Single positivity conditions for spinless fermions on a graph of six sites and eight bonds

The c are fermion operators, and n = c†c. There are N particles. Enclose the lowest eigenvalue E₀ of
  H = 6n₁n₂ + 6n₁n₃ + 4n₁n₄ + 6n₂n₃ + 4n₂n₄ + 6n₃n₄ + 6n₄n₅ + 6n₅n₆ + (c†₁c₂ − c†₁c₃ − c†₁c₄ − c†₂c₃ − c†₂c₄ − c†₃c₄ + c†₄c₅ − c†₅c₆ + h.c.); N = 2

Bounds are rounded outwards (lower ones down, upper ones up). Percentages come from the rounded numbers as printed.

H is unchanged by complex conjugation and the site permutation (1 2). Average the ground state over the group that these generate, and write ≃ between operators that then have equal means. Then H ≃ 2c†₁c₂ − 4c†₁c₃ − 4c†₁c₄ − 2c†₃c₄ + 2c†₄c₅ − 2c†₅c₆ + 6n₁n₂ + 12n₁n₃ + 8n₁n₄ + 6n₃n₄ + 6n₄n₅ + 6n₅n₆. The aim is to write this as a constant plus positive multiples of operators P with ⟨P⟩ ≥ 0. Below, |A|² is A†A. The standard conditions D, Q and G are A†A for A made of cc, c†c† and c†c, while T1 and T2 are A†A + AA† for ccc and c†cc.

With inequalities on single sites and bonds, the operators are
  P₁ = 2 − Σn ≃ 2 − 2n₁ − n₃ − n₄ − n₅ − n₆ (mean 0)
  P₂ = n₁n₂ (D)
  P₃ = |n₁(1 − n₂) + c†₁c₂|² = n₁ + n₂ − 2n₁n₂ + (c†₁c₂ + h.c.) ≃ 2n₁ + 2c†₁c₂ − 2n₁n₂
  P₄ = n₁n₃ (D)
  P₅ = |n₁(1 − n₃) − c†₁c₃|² = n₁ + n₃ − 2n₁n₃ − (c†₁c₃ + h.c.) ≃ n₁ + n₃ − 2c†₁c₃ − 2n₁n₃
  P₆ = n₁n₄ (D)
  P₇ = (1 − n₁)(1 − n₄) = 1 − n₁ − n₄ + n₁n₄ (Q)
  P₈ = |n₁(1 − n₄) − c†₁c₄|² = n₁ + n₄ − 2n₁n₄ − (c†₁c₄ + h.c.) ≃ n₁ + n₄ − 2c†₁c₄ − 2n₁n₄
  P₉ = n₃n₄ (D)
  P₁₀ = (1 − n₃)(1 − n₄) = 1 − n₃ − n₄ + n₃n₄ (Q)
  P₁₁ = |n₃(1 − n₄) − c†₃c₄|² = n₃ + n₄ − 2n₃n₄ − (c†₃c₄ + h.c.) ≃ n₃ + n₄ − 2c†₃c₄ − 2n₃n₄
  P₁₂ = n₄n₅ (D)
  P₁₃ = |n₄(1 − n₅) + 2c†₄c₅|² = n₄ + 4n₅ − 5n₄n₅ + (2c†₄c₅ + h.c.) ≃ n₄ + 4n₅ + 4c†₄c₅ − 5n₄n₅
  P₁₄ = |n₄(1 − n₅) + 3c†₄c₅|² = n₄ + 9n₅ − 10n₄n₅ + (3c†₄c₅ + h.c.) ≃ n₄ + 9n₅ + 6c†₄c₅ − 10n₄n₅
  P₁₅ = n₅n₆ (D)
  P₁₆ = |n₅(1 − n₆) − 2c†₅c₆|² = n₅ + 4n₆ − 5n₅n₆ − (2c†₅c₆ + h.c.) ≃ n₅ + 4n₆ − 4c†₅c₆ − 5n₅n₆
  P₁₇ = |n₅(1 − n₆) − 3c†₅c₆|² = n₅ + 9n₆ − 10n₅n₆ − (3c†₅c₆ + h.c.) ≃ n₅ + 9n₆ − 6c†₅c₆ − 10n₅n₆
Then 65H ≃ 181P₁ + 520P₂ + 65P₃ + 1040P₄ + 130P₅ + 752P₆ + 28P₇ + 130P₈ + 506P₉ + 14P₁₀ + 65P₁₁ + 575P₁₂ + 19P₁₃ + 9P₁₄ + 595P₁₅ + 7P₁₆ + 17P₁₇ − 404, so E₀ ≥ −404/65 ≥ −6.2154.

Allowing triangles and tetrahedra too, the new operators are
  P₁₈ = Σn − 2 ≃ −2 + 2n₁ + n₃ + n₄ + n₅ + n₆ (mean 0)
  P₁₉ = (1 − n₄)(1 − n₅) = 1 − n₄ − n₅ + n₄n₅ (Q)
  P₂₀ = |n₄(1 − n₅) + c†₄c₅|² = n₄ + n₅ − 2n₄n₅ + (c†₄c₅ + h.c.) ≃ n₄ + n₅ + 2c†₄c₅ − 2n₄n₅
  P₂₁ = (1 − n₅)(1 − n₆) = 1 − n₅ − n₆ + n₅n₆ (Q)
  P₂₂ = |n₅(1 − n₆) − c†₅c₆|² = n₅ + n₆ − 2n₅n₆ − (c†₅c₆ + h.c.) ≃ n₅ + n₆ − 2c†₅c₆ − 2n₅n₆
  P₂₃ = |c₁ + c₂ − c₃|² = n₁ + n₂ + n₃ + (c†₁c₂ − c†₁c₃ − c†₂c₃ + h.c.) ≃ 2n₁ + n₃ + 2c†₁c₂ − 4c†₁c₃
  P₂₄ = |c₁ − c₂ + c₃ − c₄|² = n₁ + n₂ + n₃ + n₄ − (c†₁c₂ − c†₁c₃ + c†₁c₄ + c†₂c₃ − c†₂c₄ + c†₃c₄ + h.c.) ≃ 2n₁ + n₃ + n₄ − 2c†₁c₂ − 2c†₃c₄
  P₂₅ = |c₁ + 2c₂ − c₃ − c₄|² = n₁ + 4n₂ + n₃ + n₄ + (2c†₁c₂ − c†₁c₃ − c†₁c₄ − 2c†₂c₃ − 2c†₂c₄ + c†₃c₄ + h.c.) ≃ 5n₁ + n₃ + n₄ + 4c†₁c₂ − 6c†₁c₃ − 6c†₁c₄ + 2c†₃c₄
  P₂₆ = (n₁ + n₂ + n₃ + n₄ − 1)(n₁ + n₂ + n₃ + n₄ − 2) = 2 − 2n₁ − 2n₂ − 2n₃ − 2n₄ + 2n₁n₂ + 2n₁n₃ + 2n₁n₄ + 2n₂n₃ + 2n₂n₄ + 2n₃n₄ ≃ 2 − 4n₁ − 2n₃ − 2n₄ + 2n₁n₂ + 4n₁n₃ + 4n₁n₄ + 2n₃n₄ (consecutive integers)
  P₂₇ = |c₁ + c₂ − c₄|² = n₁ + n₂ + n₄ + (c†₁c₂ − c†₁c₄ − c†₂c₄ + h.c.) ≃ 2n₁ + n₄ + 2c†₁c₂ − 4c†₁c₄
Then 4H ≃ 8P₂ + 16P₄ + 16P₉ + 4P₁₁ + 28P₁₂ + 21P₁₅ + 7P₁₈ + 4P₁₉ + 4P₂₀ + 11P₂₁ + 4P₂₂ + P₂₃ + 2P₂₄ + 2P₂₅ + 8P₂₆ + P₂₇ − 17, so E₀ ≥ −17/4 = −4.25.

For an upper bound, take the state (unnormalized; a ket lists its sites' occupations, and its own creation operators stand in the order of those sites):
  3|100010⟩ + 4|100001⟩ + 3|010010⟩ + 4|010001⟩ − |001100⟩ + 6|001010⟩ + 7|001001⟩ + 2|000110⟩ + 6|000101⟩ − |000011⟩ on sites 1, 2, 3, 4, 5 and 6, with ⟨c†₁c₂⟩ = 25/177, ⟨c†₁c₃⟩ = ⟨c†₂c₃⟩ = 46/177, ⟨c†₁c₄⟩ = ⟨c†₂c₄⟩ = 10/59, ⟨c†₃c₄⟩ = 18/59, ⟨c†₄c₅⟩ = −4/59, ⟨c†₅c₆⟩ = 26/59, ⟨n₁n₂⟩ = ⟨n₁n₃⟩ = ⟨n₁n₄⟩ = ⟨n₂n₃⟩ = ⟨n₂n₄⟩ = 0, ⟨n₃n₄⟩ = ⟨n₅n₆⟩ = 1/177, ⟨n₄n₅⟩ = 4/177
This gives 2·(25/177) − 4·(46/177) − 4·(10/59) − 2·(18/59) + 2·(−4/59) − 2·(26/59) = −542/177 from the hopping and 12·(1/177) + 6·(4/177) = 12/59 from the interaction. So ⟨H⟩ = −506/177 ≤ −2.8587.

Hence −4.25 ≤ E₀ ≤ −2.8587, a gap of 45% of the energy that the trial state gains by hopping (3.062). Numerically (uncertified) E₀ ≈ −2.8963, so the lower bound has 97% of the slack.